Relaxation rate of a kinetically constrained spin chain

In equilibrium the sites of an infinite chain independently hold 0 or 1, with probabilities 2/5 and 3/5. Site i is redrawn at rate 1 in the surroundings 0·00, 0·10, 0·11, 1·01, 1·10, 1·11 (the dot is site i), and is frozen otherwise. Bound the generator's gap Δ.

All bounds are rounded outwards (lower ones down, upper ones up). The percentage width comes from the printed bounds, as does the percentage after “at least”, which is rounded down.

Minus the generator is H = Σhᵢ, where hᵢ = g(1 − average over site i), and the rate g depends on the context, which is written with a dot for that site. A site with 11 on its right is always mobile, so that string can spread to free any site, and only constants are invariant.

On 2 free sites (in parentheses) between fixed ones, the nonzero blocks of H are
0(00,01,10,11)00: [[6,−3,−3,0], [−2,5,0,−3], [−2,0,2,0], [0,−2,0,2]]/5, characteristic polynomial x(x − 1)(5x² − 10x + 2), eigenvalues 0, (5 − √15)/5, 1, (5 + √15)/5
0(00,01,10,11)01 (and 2 more with this spectrum): [[3,0,−3,0], [0,3,0,−3], [−2,0,5,−3], [0,−2,−2,4]]/5, characteristic polynomial x(x − 1)(5x² − 10x + 3), eigenvalues 0, (5 − √10)/5, 1, (5 + √10)/5
1(00,01,11)00: [[3,−3,0], [−2,5,−3], [0,−2,2]]/5, characteristic polynomial x(25x² − 50x + 19), eigenvalues 0, (5 − √6)/5, (5 + √6)/5
1(00,01,10,11)10 (and 1 more with this spectrum): [[6,−3,−3,0], [−2,5,0,−3], [−2,0,5,−3], [0,−2,−2,4]]/5, eigenvalues 0, 1 (×2), 2
1(01,10,11)01: [[3,0,−3], [0,3,−3], [−2,−2,4]]/5, eigenvalues 0, 3/5, 7/5

On 3 free sites, the slowest blocks of H are
0(000,001,010,011,100,101,110,111)00: [[9,−3,−3,0,−3,0,0,0], [−2,5,0,−3,0,0,0,0], [−2,0,5,0,0,0,−3,0], [0,−2,0,5,0,0,0,−3], [−2,0,0,0,5,−3,0,0], [0,0,0,0,−2,5,0,−3], [0,0,−2,0,0,0,2,0], [0,0,0,−2,0,−2,0,4]]/5, characteristic polynomial x(25x² − 50x + 19)(625x⁵ − 3750x⁴ + 8000x³ − 7270x² + 2559x − 200), eigenvalues 0, 0.107, (5 − √6)/5, 0.625, 1.18, …
0(000,001,010,011,100,101,110,111)01: [[6,0,−3,0,−3,0,0,0], [0,3,0,−3,0,0,0,0], [−2,0,8,−3,0,0,−3,0], [0,−2,−2,7,0,0,0,−3], [−2,0,0,0,2,0,0,0], [0,0,0,0,0,3,0,−3], [0,0,−2,0,0,0,5,−3], [0,0,0,−2,0,−2,−2,6]]/5, eigenvalues 0, 0.156, 0.404, 0.643, 1.18, …
1(000,001,010,011,100,101,110,111)00: [[6,−3,−3,0,0,0,0,0], [−2,8,0,−3,0,−3,0,0], [−2,0,5,0,0,0,−3,0], [0,−2,0,5,0,0,0,−3], [0,0,0,0,3,−3,0,0], [0,−2,0,0,−2,7,0,−3], [0,0,−2,0,0,0,2,0], [0,0,0,−2,0,−2,0,4]]/5, eigenvalues 0, 0.0818, 0.477, 0.720, 1.17, …

A short certificate, checked exactly, is M = 0.33{h₁,h₂} + 0.36{h₂,h₃} + 0.2{h₃,h₄} + 0.11{h₄,h₅} + 0.31{h₁,h₃} + 0.35{h₂,h₄} + 0.34{h₃,h₅} + 0.5{h₁,h₄} + 0.5{h₂,h₅} + {h₁,h₅} + ΣᵢΣ_P aᵢ(P) Pᵢ ≥ 0, where h = ΣP, with one projector P for each context:
context | a₁, a₂, a₃, a₄, a₅ | 1 − Σa
0·00 | 0.02, 0.16, 0.31, 0.2, 0.05 | 0.26
0·10 | −0.02, 0.23, 0.29, 0.18, 0.06 | 0.26
0·11 | 0.25, 0.16, 0.16, 0.11, 0.06 | 0.26
1·01 | 0.25, 0.23, 0.28, −0.07, 0.05 | 0.26
1·10 | 0.2, 0.38, 0.02, 0.1, 0.04 | 0.26
1·11 | 0.03, 0.3, 0.2, 0.15, 0.06 | 0.26
The anticommutators have total weight 1 at each distance up to 4, as in H², and farther terms commute and have products ≥ 0. So the translates of M add up to at most H² − 0.26H, and Δ ≥ 0.26.

Upper bounds. A test function Σₓe^(ikx)uₓ gives Δ ≤ f/S, its Dirichlet form over its variance, per site. Below, [w] is 1 where the string w occurs and 0 elsewhere. For u = [1000] at k = π, f sums probability × rate × |change|² over one direction of each move that contributes: 000(1→0)000 192/78125 × 2/5 × 1; 100(1→0)000 288/78125 × 2/5 × 4; 100(1→0)001 432/78125 × 2/5 × 1; 100(1→0)1 108/3125 × 2/5 × 1; 10(1→0)001 216/15625 × 2/5 × 1. S is the Fourier sum of the covariances at all distances, and both come from unrounded values. The best few distinct bounds from each length of string, with k the best multiple of π/2 or π/3 for each u:
u | mean | covariance at distance 0, 1, … | k | S | f | Δ ≤
[0] | 2/5 | 6/25 | 0 | 6/25 | 606/3125 | 101/125
[00] | 4/25 | 84/625, 24/625 | 0 | 132/625 | 96/625 | 8/11
[10] | 6/25 | 114/625, −36/625 | π | 186/625 | 6/25 | 25/31
[100] | 12/125 | 0.0868, −144/15625, −144/15625 | π | 0.086784 | 0.075264 | 98/113
[101] | 18/125 | 0.123, −324/15625, 216/15625 | π | 3006/15625 | 2574/15625 | 143/167
[1000] | 24/625 | 0.0369, −0.00147, −0.00147, −0.00147 | π | 15576/390625 | 11112/390625 | 463/649
[10001] | 72/3125 | 0.0225, −0.000531, −0.000531, −0.000531, … | π | 0.0243 | 0.0252 | 1.04
[110001] | 216/15625 | 0.0136, −0.000191, −0.000191, −0.000191, … | π/2 | 0.0136 | 0.0174 | 1.28
Optimizing u on 2, 3, 7, 9 sites (2, 4, 64, 256 parameters, 0.5 s) gives Δ ≤ 0.702, 0.642, 0.4700, 0.4699 at k = 0, π, π, π.

Lower bounds. Let εₘ be the least nonzero level of m consecutive terms with the worst fixed boundary. Terms more than 2 apart commute, so their products are ≥ 0, and ‖h‖ ≤ 1. Squaring the block and adding its translates, as Knabe did, then gives Δ ≥ (mεₘ − 2²)/(m − 2), which no length below makes positive. More flexibly, a semidefinite program makes Σᵢⱼhᵢhⱼ/(m − |i − j|) − γΣhᵢ/m + Y⊗1 − 1⊗Y ≥ 0 on the block, where Y acts on the excited states of m − 1 terms, within each class of strings that they connect. Over all translates Y cancels and only distant products are missing, so H² ≥ γH and Δ ≥ γ.
m | largest matrix | εₘ ≥ | that boundary | unknowns in Y | γ | seconds
3 | 8 | 0.0818 | 1…00 | 42 | fails (≈ −0.13) | 0.03
4 | 16 | 0.0669 | 1…01 | 217 | 0.385 | 0.08
5 | 32 | 0.0748 | 1…01 | 960 | 0.4647 | 0.3
6 | 64 | 0.0751 | 1…01 | 3968 | 0.4687 | 12
7 | 128 | 0.0751 | 1…01 | – | not run | 0.07
8 | 256 | 0.0751 | 1…01 | – | not run | 0.3

What mattered at m = 5. Each version of that inequality is limited by a worst block state (uncertified), whose products at distance 0, 1, … add up to about the best γ, in units of its energy. With Y = 0 it has 1, 19, 43, 33, 4% of its energy on successive terms, whereas Y forces equal shares.
version | % of its energy in the leading contexts | products by distance | γ
Y = 0 | 0·00: 74, 0·10: 10, 1·01: 8, 1·10: 6, the rest: 2 | 1.000, −1.097, −0.072, 0.023, ≈0 | none
no products beyond distance 2 | 0·11: 31, 0·00: 29, 1·01: 18, 0·10: 15, the rest: 7 | 1.000, −0.359, −0.418 | 0.223
full | 0·00: 30, 1·01: 25, 0·11: 24, 0·10: 14, the rest: 7 | 1.000, −0.282, −0.415, 0.133, 0.028 | 0.4647

So 0.4687 ≤ Δ ≤ 0.4699, a width of 0.26% of the upper bound. The level ε₈ ≤ 0.0752, with ≈0, ≈0, ≈0, 1, 19, 43, 32, 5% of its energy on successive terms, lies at least 83% below Δ: the ends put it inside the bulk gap.